Deep tunnelling of CD₃ in propen-2-ol

The CD₃ group of propen-2-ol (SMILES C=C(C)O), with the dihedral C(also bonded to H and H)–C–O–H near 0°, turns about its C–C bond. In cm⁻¹, on 2π-periodic functions,

H = −2.98 d²/dφ² + V, V = 749(1 − cos 3φ)/2 − 19(1 − cos 6φ)/2.

V was fitted to MP2/def2-TZVP energies along a relaxed scan, and F = 2.98 comes from the reduced moment of inertia; the rounded numbers define H.

The ground state, of energy E₀, has period 2π/3. The lowest level whose state gains a phase exp(2πi/3) over that angle lies higher by δ. Bound δ without subtracting two energies. All claims are about this model, not about experiment.

Bounds on E₀, δ and the integrals M and R are rounded outwards (lower ones down, upper ones up), but the tabulated q± and ψ± to the nearest. Ratios, percentages and bounds on δ come from the printed numbers.

Put θ = 3φ, let ψ be the ground state, and write M = ∫ψ² dθ and R = ∫ψ⁻² dθ over one period. Write the other state as fψ, with f(θ + 2π) = exp(2πi/3)f(θ). Then δ = min 26.82∫ψ²|f′|²/∫ψ²|f|². Over any period f changes by √3|f|, so by Cauchy–Schwarz 3|f|² ≤ R∫ψ²|f′|², and δ ≥ 80.46/(MR). Since 4·19 < 749, V rises all the way from θ = 0 to π, and ψ falls. Now try f = 1 + (exp(2πi/3) − 1)t, with t(θ) = R⁻¹∫₀^θ ψ⁻². It has |f|² = 1 − 3t(1 − t), and ψ²t ≤ θ/R up to π, so ∫ψ²|f|² ≥ M − 3π²/R and δ ≤ 80.46/(MR − 3π²).

A rough E₀ is enough. With c = cos θ, exp(2.4c) has local energy 201.0168 − 310.132c + 173.4832c² ≥ 62.4, which is Barta's lower bound. The state cos^10(θ/2) has ⟨c⟩ = 10/11 and energy 26.82·10²/76 + 749/22 − 19·21/(11·12) ≈ 35.29 + 34.05 − 3.02. So 62.4 ≤ E₀ ≤ 66.4.

Start at the barrier top with ψ = 1, ψ′ = 0, and follow ψ″ = qψ, q = (V − E₀)/26.82, into the well. By Sturm's comparison a larger q makes ψ larger. On 6 steps of 30°, use q₊ = (max V − 62.4)/26.82 or q₋ = (min V − 66.4)/26.82, with values of ψ± at each step's end:

θ | V | q₋ | q₊ | ψ₋ | ψ₊
180° to 150° | 749.0 to 694.1 | 23.40 | 25.60 | 6.34 | 7.11
150° to 120° | 694.1 to 547.5 | 17.94 | 23.55 | 61.9 | 91.7
120° to 90° | 547.5 to 355.5 | 10.78 | 18.09 | 394 | 909
90° to 60° | 355.5 to 173.0 | 3.975 | 10.93 | 1440 | 5850
60° to 30° | 173.0 to 45.4 | −0.7821 | 4.124 | 2840 | 21700
30° to 0° | 45.4 to 0.0 | −2.476 | −0.6330 | held | 43600

The first entries are cosh(4.838π/6) and cosh(5.060π/6). ψ₋ is held constant from the step on which it would turn down, since the true ψ keeps rising. Integrating exactly, M ≤ 2∫ψ₊² ≤ 1.40×10⁹ and R ≤ 2∫ψ₋⁻² ≤ 0.414, which already proves δ ≥ 1.38×10⁻⁷ cm⁻¹. The table refines the steps, and its starred rows use 65.983 ≤ E₀ ≤ 65.985, from 11 plane waves and a Schur complement.

steps | M | R | δ | upper/lower | time
6 | [1.44×10⁷, 1.40×10⁹] | [0.395, 0.414] | [1.38×10⁻⁷, 1.42×10⁻⁵] | 100 | 1 ms
20 | [8.10×10⁷, 3.43×10⁸] | [0.3958, 0.3994] | [5.87×10⁻⁷, 2.51×10⁻⁶] | 4.3 | 2 ms
100 | [1.38×10⁸, 2.05×10⁸] | [0.3962, 0.3979] | [9.86×10⁻⁷, 1.48×10⁻⁶] | 1.50 | 8 ms
500 | [1.54×10⁸, 1.85×10⁸] | [0.3964, 0.3977] | [1.09×10⁻⁶, 1.32×10⁻⁶] | 1.21 | 30 ms
2500 | [1.57×10⁸, 1.81×10⁸] | [0.3964, 0.3977] | [1.11×10⁻⁶, 1.30×10⁻⁶] | 1.17 | 200 ms
2500* | [1.595×10⁸, 1.613×10⁸] | [0.397508, 0.397525] | [1.254×10⁻⁶, 1.270×10⁻⁶] | 1.013 | 200 ms
20000* | [1.6028×10⁸, 1.6051×10⁸] | [0.3975150, 0.3975176] | [1.2610×10⁻⁶, 1.2629×10⁻⁶] | 1.0015 | 1.5 s

At 2500 steps the rough E₀ accounts for 92% of ln(upper/lower). In the end E₀ is known to 0.002 cm⁻¹ and δ to 1.9×10⁻⁹, or 0.15% of itself; subtraction would need both levels to 11 digits (uncertified, it gives 1.2619×10⁻⁶). Half a tunnelling period of the CD₃ group in propen-2-ol is about 1.3×10⁻⁵ s. Mathieu's deep-well formula 160.92·√(2/π)·s^(3/4)·exp(−4√s), with s = 749/26.82 ≈ 27.9269 and the term −19(1 − cos 6φ)/2 ignored, gives 1.03×10⁻⁶, or 0.817 times the lower bound.

Gaps and ratios use the printed bounds unless stated. Intermediate decimals and uncertified values are each rounded from full precision. The final bounds are the row with 20000 steps, and the worked staircase is the first row.